Frustrating spins 1/2 on a triangulated polyhedron with 9 vertices

All 9 sites have spin s = 1/2. H = Σ J Sᵢ·Sⱼ over 21 bonds:
J = 1 on 1–6, 2–4, 3–4, 3–6, 4–5, 4–8, 4–9, 5–6, 6–7, 6–9
J = x on 1–2, 1–3, 1–9, 2–3, 2–9, 3–5, 5–7, 5–8, 7–8, 7–9, 8–9
As x rises from 0, bound the first point x* at which the ground state's total spin changes.

Bounds are rounded outwards (lower ones down, upper ones up), and the intercepts and slopes of the states' lines are rounded up. Percentages come from the printed bounds.

Write H = A + xB. For x ≤ 0, Lieb–Mattis applies to the sublattices {1,2,3,5,7,8,9} and {4,6}, of spins 7×1/2 = 7/2 and 2×1/2 = 1, so S = 5/2. Let E be the lowest energy with S = 5/2, and F that of the other 4 sectors. Certified diagonalization (<0.1 s) gives, at x = 0:
S | multiplets | energy ≥ | slope ⟨B⟩ ≤
1/2 | 42 | −2.779 | −0.882
3/2 | 48 | −3.151 | 0.591
5/2 | 27 | −3.465 | 2.603
7/2 | 8 | −0.823 | 2.655
9/2 | 1 | 2.499 | 2.751

Split B into solvable pieces, with S(…) summing spins:
  0.5 S₉·S(1,2,7,8) ≥ −0.5×(1/2)×(2 + 1) = −0.75
  0.5 S₃·S(1,2,5) ≥ −0.5×(1/2)×(3/2 + 1) = −0.625; likewise S₅·S(3,7,8)
  0.25 S(1,2,3)² ≥ 0.25×(1/2)×(3/2) = 0.1875; likewise S(5,7,8)²
  0.25 S(1,2,9)² ≥ 0.25×(1/2)×(3/2) = 0.1875; likewise S(7,8,9)²
Pairs in several pieces get their full J: 2×0.5 = 1 on 1–2, 1–3, 1–9, 3–5 (and pairs equivalent by symmetry). Subtract the squares' s(s+1) terms, 3×0.75 = 2.25. So B ≥ −0.75 − 2×0.625 + 2×0.1875 + 2×0.1875 − 2.25 = −3.5. By Weyl, F ≥ −3.151 − 3.5x while E's state at x = 0 gives E ≤ −3.464 + 2.603x, so x* ≥ 0.313/6.103 ≥ 0.0512.

E and F are concave, so they lie above their chords and below their states' lines ⟨A⟩ + x⟨B⟩. The spin holds while one of E's lines is under F's chords, and has changed once one of F's lines is under E's chords. A coarse scan first finds the spin changed at x = 0.5, so start there.
x = 0.5: E ≥ −2.199 with line −3.408 + 2.42x, and F ≥ −3.395 (S = 1/2) with line −2.727 − 1.335x.
  −3.464 + 2.603x minus F's chord is −0.313 at 0 and 1.2325 at 0.5, so x* ≥ 0.5×0.313/1.5455 ≥ 0.101.
  S = 3/2's line from x = 0, −3.15 + 0.591x, minus E's chord is 0.315 at 0 and −0.6555 at 0.5, so x* ≤ 0.5×0.315/0.9705 ≤ 0.163.
x = 0.15: E ≥ −3.077 with line −3.462 + 2.571x, and F ≥ −3.065 (S = 3/2) with line −3.148 + 0.557x.
  [0, 0.15] is safe: at worst, at 0.15, −3.076 < −3.065.
  −3.462 + 2.571x minus F's chord is −0.01135 at 0.15 and 1.2185 at 0.5, so x* ≥ 0.15 + 0.35×0.01135/1.22985 ≥ 0.1532.
  −3.148 + 0.557x minus E's chord is 0.01255 at 0.15 and −0.6705 at 0.5, so x* ≤ 0.15 + 0.35×0.01255/0.68305 ≤ 0.1565.
x = 0.158: E ≥ −3.056 with line −3.4616 + 2.5682x, and F ≥ −3.0604 (S = 3/2) with line −3.1478 + 0.554x.
  −3.4616 + 2.5682x minus F's chord is −0.01137 at 0.15 and 0.0045756 at 0.158, so x* ≥ 0.15 + 0.008×0.01137/0.0159456 ≥ 0.1557.
  −3.1478 + 0.554x minus E's chord is 0.0123 at 0.15 and −0.004268 at 0.158, so x* ≤ 0.15 + 0.008×0.0123/0.016568 ≤ 0.1560.

So 0.1557 ≤ x* ≤ 0.1560. The width is 0.19% of the lower end, and Weyl's bound reached 33% of that end. To first order in x, S = 3/2 would cross at (−3.151 + 3.465)/(2.603 − 0.591) ≈ 0.156. Classical spins start to cant near 0.150. Further diagonalization finds a ground state with S = 3/2 at x = 0.157; S = 1/2 at x = 0.5, 1, 1.5, 2, 3, 5 and 10.